Contact forces on a line: energy bounds for AAB, AAC and AABC with masses 2 : 4 : 1

Particles on a continuous line, at zero total momentum, have H = Σpᵢ²/2mᵢ − Σgᵢⱼ δ(xᵢ − xⱼ), with ħ = 1, masses m_A = 2, m_B = 4 and m_C = 1, and couplings g_AA = 0, g_AB = 3, g_AC = 1 and g_BC = 2. Like particles are bosons. Bound the bottom E of the spectrum of AAB, AAC and AABC, and test its stability.

Bounds given as decimals are rounded outwards (lower ones down, upper ones up), and decimal values of ε down. Percentages come from the printed numbers.

Pairs. If the kinetic energy is shared out as Σaᵢⱼpᵢⱼ², with pᵢⱼ conjugate to xᵢ − xⱼ, each attractive pair contributes at least −g²/4a. With μ the reduced mass, the naive a = 1/[2μ(N − 1)], for N particles, drops the pairs' overall motion, and Hall and Post's a = (mᵢ + mⱼ)/(2μΣm) does not. Their optimized version also mixes spectators' momenta into each pᵢⱼ (particles are numbered alphabetically). Percentages are gaps to the best upper bound, relative to its size.
For AAB, the attractive pairs AB get a = 3/16 and E ≥ 2 × (−12) = −24 (97%), or a = 9/32 and E ≥ 2 × (−8) = −16 (31%). With p₁₃ = (p₁ − p₃)/2 − (21/64)p₂, the shares can be a = 0.36408, rounded down, and E ≥ −12.36 (1.5%).
For AAC, the attractive pairs AC get a = 3/8 and E ≥ 2 × (−2/3) = −4/3 (85%), or a = 9/20 and E ≥ 2 × (−5/9) = −10/9 (54%). With p₁₃ = (p₁ − p₃)/2 − (2/17)p₂, the shares can be a = 0.65414, rounded down, and E ≥ −0.7644 (5.9%).
For AABC, the attractive pairs AB, AC and BC get a = (1/8, 1/4, 5/24) and E ≥ 2 × (−18) + 2 × (−1) − 24/5 = −214/5 (150%), or a = (1/4, 1/4, 25/72) and E ≥ 2 × (−9) + 2 × (−1) − 72/25 = −572/25 (34%). With p₁₃ = (p₁ − p₃)/2 − (9/28)p₂ − (43/196)p₄, p₁₄ = (p₁ − p₄)/2 + (5/24)p₂ + (45/184)p₃ and p₃₄ = (p₃ − p₄)/2 + (89/233)(p₁ + p₂), the shares can be a = (0.3461, 0.1931, 0.3563), rounded down, and E ≥ −18.40 (7.7%).

Orderings. Cut space into the orderings of the particles, and split each contact's g into shares y and y′ for the two orderings that meet there. In one ordering, give the particles numbers u that step up by y from left to right. Completing the squares |∂ᵢΨ + 2mᵢuᵢΨ|², with Σmu shifted to 0, absorbs those shares and leaves the energy ε = −2[Σmu² − (Σmu)²/Σm], so E ≥ min ε. One choice is y = g/2. Another is Barta's, 2mᵢuᵢ = −∂ᵢ ln ψ for ψ = exp(−Σκᵢⱼ|xᵢ − xⱼ|) with κ = μg, and then ε is ψ's local energy. Mirror images are counted together.
For AAB, κ = 0 (AA) and 4 (AB).
ordering | ε for y = g/2 | 2mu from ψ | its ε
AAB | −9 | −4, −4, 8 | −16
ABA | −18 | −4, 0, 4 | −8
Halving is limited by ABA, where u = (0, 3/2, 3) and E ≥ −2[27 − 12²/8] = −18 (48%). Barta's choice is limited by AAB, and gives E ≥ −16 (31%).
For AAC, κ = 0 (AA) and 2/3 (AC).
ordering | ε for y = g/2 | 2mu from ψ | its ε
AAC | −2/5 | −2/3, −2/3, 4/3 | −10/9
ACA | −2 | −2/3, 0, 2/3 | −2/9
Halving is limited by ACA, where u = (0, 1/2, 1) and E ≥ −2[9/4 − (5/2)²/5] = −2 (177%). Barta's choice is limited by AAC, and gives E ≥ −10/9 (54%).
For AABC, κ = 0 (AA), 4 (AB), 2/3 (AC) and 8/5 (BC).
ordering | ε for y = g/2 | 2mu from ψ | its ε
AABC | −130/9 | −14/3, −14/3, 32/5, 44/15 | −914/45
AACB | −82/9 | −14/3, −14/3, −4/15, 48/5 | −202/9
ABAC | −226/9 | −14/3, −8/5, 10/3, 44/15 | −578/45
ABCA | −178/9 | −14/3, −8/5, 8/5, 14/3 | −562/45
ACAB | −178/9 | −14/3, −8/5, −10/3, 48/5 | −946/45
BAAC | −106/9 | −48/5, 10/3, 10/3, 44/15 | −962/45
Halving is limited by ABAC, where u = (0, 3/2, 3, 7/2) and E ≥ −2[157/4 − (31/2)²/9] = −226/9 (47%). Barta's choice is limited by AACB, and gives E ≥ −202/9 (31%).

Best shares. Maximizing min ε, with y + y′ ≥ g at each contact, is a convex problem, whose solution is rounded here. The last column compares its multipliers with the orderings' probabilities in the best one-term trial state, each rounded so that they add up to 1. For AAB:
ordering | y | ε | probability
AAB | 0, 1.76 | −12.40 | 0.586 / 0.531
ABA | 1.24, 1.24 | −12.31 | 0.414 / 0.469
So E ≥ −12.40, and with six decimals in y, E ≥ −12.36 (1.5%, 0.05 s).
For AAC:
ordering | y | ε | probability
AAC | 0, 0.69 | −0.7618 | 0.691 / 0.592
ACA | 0.31, 0.31 | −0.7688 | 0.309 / 0.408
So E ≥ −0.7688, and with six decimals in y, E ≥ −0.7640 (5.8%, <0.01 s).
For AABC:
ordering | y | ε | probability
AABC | 0, 1.76, 0.77 | −17.24 | 0.226 / 0.212
AACB | 0, 0.84, 1.23 | −17.21 | 0.078 / 0.070
ABAC | 1.2, 1.24, 0.51 | −17.30 | 0.266 / 0.290
ABCA | 1.3, 1, 0.49 | −17.22 | 0.153 / 0.174
ACAB | 0.36, 0.16, 1.7 | −17.29 | 0.104 / 0.095
BAAC | 1.8, 0, 0.64 | −17.18 | 0.173 / 0.159
So E ≥ −17.30, and with six decimals in y, E ≥ −17.24 (0.88%, 0.03 s).

Upper bounds. The state exp(−Σ c × gap between neighbours) is continuous if each rate c depends only on the two groups that the gap separates, and an ordering then has weight Π1/c, as does its mirror image.
For AAB, ψ has c = 4 (A|AB) and 8 (B|AA), and the weighted mean of its ε gives E ≤ −12. Rates (4.3, 7.6) give −12.13, and a sum of six such terms gives −12.18 (0.3 s).
For AAC, ψ has c = 2/3 (A|AC) and 4/3 (C|AA), and the weighted mean of its ε gives E ≤ −2/3. Rates (0.87, 1.2) give −0.7117, and a sum of six such terms gives −0.7220 (0.2 s).
For AABC, ψ has c = 14/3 (A|ABC), 48/5 (B|AAC), 44/15 (C|AAB), 28/3 (AA|BC) and 94/15 (AB|AC), and the weighted mean of its ε gives E ≤ −16.91. Rates (5, 9.1, 3, 9, 6.6) give −17.04, and a sum of six such terms gives −17.09 (3.1 s).

Result. The same method bounds the fragments, whose energies are the break-up thresholds. For AAB, −12.36 ≤ E ≤ −12.18. The thresholds obey E(AB) ≥ −6 and E(AA) ≥ 0, so AAB is stable by at least 6.1. For AAC, −0.7640 ≤ E ≤ −0.7220. The thresholds obey E(AC) ≥ −1/3 and E(AA) ≥ 0, so AAC is stable by at least 0.38. For AABC, −17.24 ≤ E ≤ −17.09. The thresholds obey E(AAB) ≥ −12.36, E(ABC) ≥ −9.13, E(AC) + E(AB) ≥ −6.34 and E(BC) + E(AA) ≥ −1.60, and the rest are no lower than the last, so AABC is stable by at least 4.7.